A sum of squares for two coupled anharmonic coordinates

(a) A particle in two dimensions has H = −∇² + V with V = x⁴/2 + y⁴/2 + x²y (ħ²/2m = 1). E₀ is its lowest energy. Enclose E₀ between a sum of squares and a Gaussian.
(b) As in (a), with V = x⁴/2 + y⁴ + x²y.
(c) As in (a), with V = x⁴/2 + 9y⁴ + x²y.

Bounds are rounded outwards (lower ones down, upper ones up). Gaps and percentages come from the rounded numbers as printed.

(a) For any real vector field W, H = ΣAᵢ†Aᵢ + U with Aᵢ = ∂ᵢ + Wᵢ and U = V + div W − |W|². So E₀ ≥ min U.

W = (x/2, y/2) has div W = 1 and |W|² = x²/4 + y²/4, so
  U = x⁴/2 + y⁴/2 + x²y − x²/4 − y²/4 + 1
    = (1/2)(x² − y²/3 + y/3 − 7/12)² + (4/9)(y² + y/8 − 11/16)² + (1/3)(xy + x)² + (5/48)(y + 13/10)² + 71/160
and E₀ ≥ 71/160 > 0.44.

W = (2x/3, 2y/3 + 1/3) has div W = 4/3 and |W|² = 4x²/9 + 4y²/9 + 4y/9 + 1/9, so
  U = x⁴/2 + y⁴/2 + x²y − 4x²/9 − 4y²/9 − 4y/9 + 11/9
    = (1/2)(x² + y − 4/9)² + (1/2)(y² − 17/18)² + 439/648
and E₀ ≥ 439/648 > 0.67.

W = (2x/3, x²/2 + y) has div W = 5/3 and |W|² = x⁴/4 + x²y + 4x²/9 + y², so
  U = x⁴/4 + y⁴/2 − 4x²/9 − y² + 5/3
    = (1/4)(x² − 8/9)² + (1/2)(y² − 1)² + 157/162
and E₀ ≥ 157/162 > 0.96.

Upper bound. Let ψ² be Gaussian with variances (α, β) and mean (0, y₀), so that its kinetic energy is 1/(4α) + 1/(4β). Here ⟨V⟩ = 3α²/2 + y₀⁴/2 + 3y₀²β + 3β²/2 + y₀α. With α = 1/2, β = 1/2 and y₀ = −1/4, E₀ ≤ (1/2 + 1/2) + (3/8 + 241/512 − 1/8) = 881/512 < 1.73.

So 0.96 ≤ E₀ ≤ 1.73, a gap of 44% of the zero-point energy (1.74). Numerically (uncertified) E₀ ≈ 1.612. On the same scale the lower bounds 0.44, 0.67 and 0.96 miss it by 67%, 54% and 37%, and the upper by 6.8%.

(b) W = (x/2, y/2) has div W = 1 and |W|² = x²/4 + y²/4, so
  U = x⁴/2 + y⁴ + x²y − x²/4 − y²/4 + 1
    = (1/2)(x² − y²/3 + y/3 − 7/12)² + (17/18)(y² + y/17 − 7/17)² + (1/3)(xy + x)² + (14/51)(y + 7/16)² + 79/128
and E₀ ≥ 79/128 > 0.617.

W = (3x/4, 3y/4 + 3/8) has div W = 3/2 and |W|² = 9x²/16 + 9y²/16 + 9y/16 + 9/64, so
  U = x⁴/2 + y⁴ + x²y − 9x²/16 − 9y²/16 − 9y/16 + 87/64
    = (1/2)(x² + y − 9/16)² + (y² − 17/32)² + 941/1024
and E₀ ≥ 941/1024 > 0.918.

W = (x/2, x²/2 + y) has div W = 3/2 and |W|² = x⁴/4 + x²y + x²/4 + y², so
  U = x⁴/4 + y⁴ − x²/4 − y² + 3/2
    = (1/4)(x² − 1/2)² + (y² − 1/2)² + 19/16
and E₀ ≥ 19/16 > 1.187.

Upper bound. Here ⟨V⟩ = 3α²/2 + y₀⁴ + 6y₀²β + 3β² + y₀α. With α = 1/2, β = 1/3 and y₀ = −1/6, E₀ ≤ (1/2 + 3/4) + (3/8 + 505/1296 − 1/12) = 2503/1296 < 1.932.

So 1.187 ≤ E₀ ≤ 1.932, a gap of 39% of the zero-point energy (1.92). Numerically (uncertified) E₀ ≈ 1.8558. On the same scale the lower bounds 0.617, 0.918 and 1.187 miss it by 65%, 49% and 35%, and the upper by 4.0%.

(c) W = (x, y) has div W = 2 and |W|² = x² + y², so
  U = x⁴/2 + 9y⁴ + x²y − x² − y² + 2
    = (1/2)(x² − 3y²/4 + y/4 − 5/4)² + (279/32)(y² + y/93 − 47/279)² + (3/4)(xy + x/2)² + x²/16 + (30/31)(y + 8/45)² + 127/135
and E₀ ≥ 127/135 > 0.94.

W = (x/2, 2y) has div W = 5/2 and |W|² = x²/4 + 4y², so
  U = x⁴/2 + 9y⁴ + x²y − x²/4 − 4y² + 5/2
    = (1/2)(x² + y − 1/4)² + 9(y² − 5/18)² + (1/2)(y + 1/4)² + 251/144
and E₀ ≥ 251/144 > 1.74.

W = (4x/5, 9y/5 + 1/5) has div W = 13/5 and |W|² = 16x²/25 + 81y²/25 + 18y/25 + 1/25, so
  U = x⁴/2 + 9y⁴ + x²y − 16x²/25 − 81y²/25 − 18y/25 + 64/25
    = (1/2)(x² + y − 16/25)² + 9(y² − 16/75)² + (1/10)(y − 2/5)² + 1206/625
and E₀ ≥ 1206/625 > 1.92.

W = (3x/4, x²/4 + 2y) has div W = 11/4 and |W|² = x⁴/16 + x²y + 9x²/16 + 4y², so
  U = 7x⁴/16 + 9y⁴ − 9x²/16 − 4y² + 11/4
    = (7/16)(x² − 9/14)² + 9(y² − 2/9)² + 8567/4032
and E₀ ≥ 8567/4032 > 2.12.

Upper bound. Here ⟨V⟩ = 3α²/2 + 9y₀⁴ + 54y₀²β + 27β² + y₀α. With α = 1/2, β = 1/6 and y₀ = 0, E₀ ≤ (1/2 + 3/2) + (3/8 + 3/4) = 25/8 < 3.13.

So 2.12 ≤ E₀ ≤ 3.13, a gap of 33% of the zero-point energy (3.04). Numerically (uncertified) E₀ ≈ 3.035. On the same scale the lower bounds 0.94, 1.74, 1.92 and 2.12 miss it by 69%, 43%, 37% and 30%, and the upper by 3.1%.